Blume–Capel model on the NbO net, with J₁, J₂ and D

The infinite NbO net consists of the integer points (x, y, z) with one or two odd coordinates, with metric R² = x² + y² + z². Each site has a spin S = 0 or ±1, and H = Σ J SᵢSⱼ + Σ D Sᵢ², counting each pair once, with couplings labelled by symmetry class.

class | R² | example | pairs per site
1 | 1 | (1,0,0) to (1,1,0) | 2
2 | 2 | (1,0,0) to (0,1,0) | 4

Bound the ground-state energy per site, E₀, for (J₁, J₂, D) = (−1, 1, 1), (3, 2, 1), (−5, 4, −3) and (3, 2, −1).

With spatial averages Q = ⟨S²⟩ and C = ⟨SᵢSⱼ⟩, the energy per site is E = 2J₁C₁ + 4J₂C₂ + DQ. An inequality that holds in every state of a small cluster can be averaged over all the cluster's symmetry images. That makes it a linear constraint on these moments in any configuration, periodic or not. Below, a, b, c, … are the values on a cluster's sites, in order, and brackets give the classes of their pairs. Each step adds a constraint that the last optimum violates, and minimizes E again. The steps were picked from a wider search, with the final certificate known.

For (−1, 1, 1), E = Q − 2C₁ + 4C₂. Term by term, E ≥ −6 at the moments (Q, C₁, C₂) = (0, 1, −1).
On the pair a (1,0,0), b (1,1,0) [in class 1], the integer N = a−b has ⟨N⟩ = 0 and ⟨N²⟩ = 2Q − 2C₁, so N(N−1) ≥ 0 gives L₁ = Q − C₁ ≥ 0. It was −1 at the last optimum; now linear programming gives E ≥ −5 at (1, 1, −1).
On the right triangle a (1,0,0), b (0,1,0), c (1,1,0) [ac, bc in class 1; ab in 2], (2c−a−b)(2c−a−b−1) ≥ 0 gives L₂ = 3Q − 4C₁ + C₂ ≥ 0. It was −2; now E ≥ −4 at (1, 1/2, −1).
On (1,0,0), (0,1,0), (0,0,1) [all pairs in class 2], ab + ac + bc ≥ −1 in all 3³ states, so L₃ = 1 + 3C₂ ≥ 0. It was −2; now E ≥ −5/3 at (1, 2/3, −1/3).
On the sites of L₂, ab − ac − bc ≥ −1 in all 3³ states, so L₄ = 1 − 2C₁ + C₂ ≥ 0. It was −2/3; now E ≥ −13/9 at (5/9, 1/3, −1/3).
On the sites of L₃, a² + b² + c² + 2ab + 2ac + 2bc ≥ 0 in all 3³ states, so L₅ = Q + 2C₂ ≥ 0. It was −1/9; now E ≥ −4/3 at (2/3, 1/3, −1/3).
The certificate is E + 4/3 = (1/3)L₃ + L₄ + L₅, in which no term is negative. From above, a search of periodic cells suggests S = −1 at (0,0,1), (1,0,1); S = +1 at (0,1,0), (1,1,0); otherwise S = 0, with periods (2,0,0), (0,2,0), (0,0,2) (6-site cell). Per cell SᵢSⱼ sums to 4 over 12 and −8 over 24 pairs, which matches the optimum, so E₀ = −4/3.
Relative to the ordering energy (a uniformly random configuration’s energy minus this one’s), 2/3 + 4/3 = 2, the gap went 233%, 183%, 133%, 17%, 5.6%, 0, and dropping one constraint reopens it to 8.3% (L₃), 17% (L₄) or 5.6% (L₅). For general couplings the multipliers are (J₁ + 4J₂ − 2D)/3 on L₃, −J₁ on L₄ and D on L₅. Varying J₂ alone, the proof holds for J₂ ≥ 3/4.

For (3, 2, 1), E = Q + 6C₁ + 8C₂. With L₁ to L₅, E ≥ −8 at (2/3, −1, −1/3).
On the sites of L₁, a² + b² + 2ab ≥ 0 in all 3² states, so L₆ = Q + C₁ ≥ 0. It was −1/3; now E ≥ −23/3 at (1, −1, −1/3).
On the sites of L₂, ab + ac + bc ≥ −1 in all 3³ states, so L₇ = 1 + 2C₁ + C₂ ≥ 0. It was −4/3; now E ≥ −4 at (2/3, −1/3, −1/3).
The certificate is E + 4 = L₃ + L₅ + 3L₇. Take S = −1 at (0,0,1); S = +1 at (1,0,0); otherwise S = 0, with periods (1,1,1), (1,−1,1), (−1,1,1) (3-site cell). Per cell SᵢSⱼ sums to −2 over 6 and −4 over 12 pairs, which matches the optimum, so E₀ = −4.
Relative to the ordering energy, 2/3 + 4 = 14/3, the gap went 86%, 79%, 0, and dropping one constraint reopens it to 11% (L₃), 7.1% (L₅) or 79% (L₇). For general couplings the multipliers are (4J₂ − J₁ − 2D)/3 on L₃, D on L₅ and J₁ on L₇. Varying J₂ alone, the proof holds for J₂ ≥ 5/4.

For (−5, 4, −3), E = −3Q − 10C₁ + 16C₂. With L₁ to L₇, E ≥ −35/3 at (1, 1/3, −1/3).
The certificate is E + 35/3 = (11/3)L₃ + 5L₄ + 3(1 − Q). Take S = +1 at (0,0,1), (1,0,1); otherwise S = −1, with periods (2,0,0), (0,2,0), (0,0,2) (6-site cell). Per cell SᵢSⱼ sums to 4 over 12 and −8 over 24 pairs, which matches the optimum, so E₀ = −35/3.
Relative to the ordering energy, −2 + 35/3 = 29/3, dropping one constraint reopens the gap to 19% (L₃) or 34% (L₄). In this structure (1,0,0) and (0,1,1) and their periodic copies can each change at no cost, and no two share a term, so the residual entropy is at least (1/3) ln 2 per site.

For (3, 2, −1), E = −Q + 6C₁ + 8C₂. With L₁ to L₇, E ≥ −17/3 at (1, −1/3, −1/3).
The certificate is E + 17/3 = (5/3)L₃ + 3L₇ + (1 − Q). Take S = −1 where x + y ≡ 0 mod 2; otherwise S = +1 (3-site cell). Per cell SᵢSⱼ sums to −2 over 6 and −4 over 12 pairs, which matches the optimum, so E₀ = −17/3.
Relative to the ordering energy, −2/3 + 17/3 = 5, dropping one constraint reopens the gap to 17% (L₃) or 80% (L₇). As C₁ = −1/3 − (1/6)L₃ + (1/2)L₇, any configuration within ε of E₀ has −1/3 − (1/10)ε ≤ C₁ ≤ −1/3 + (1/6)ε.

The searches whose results were kept took 0.4 s.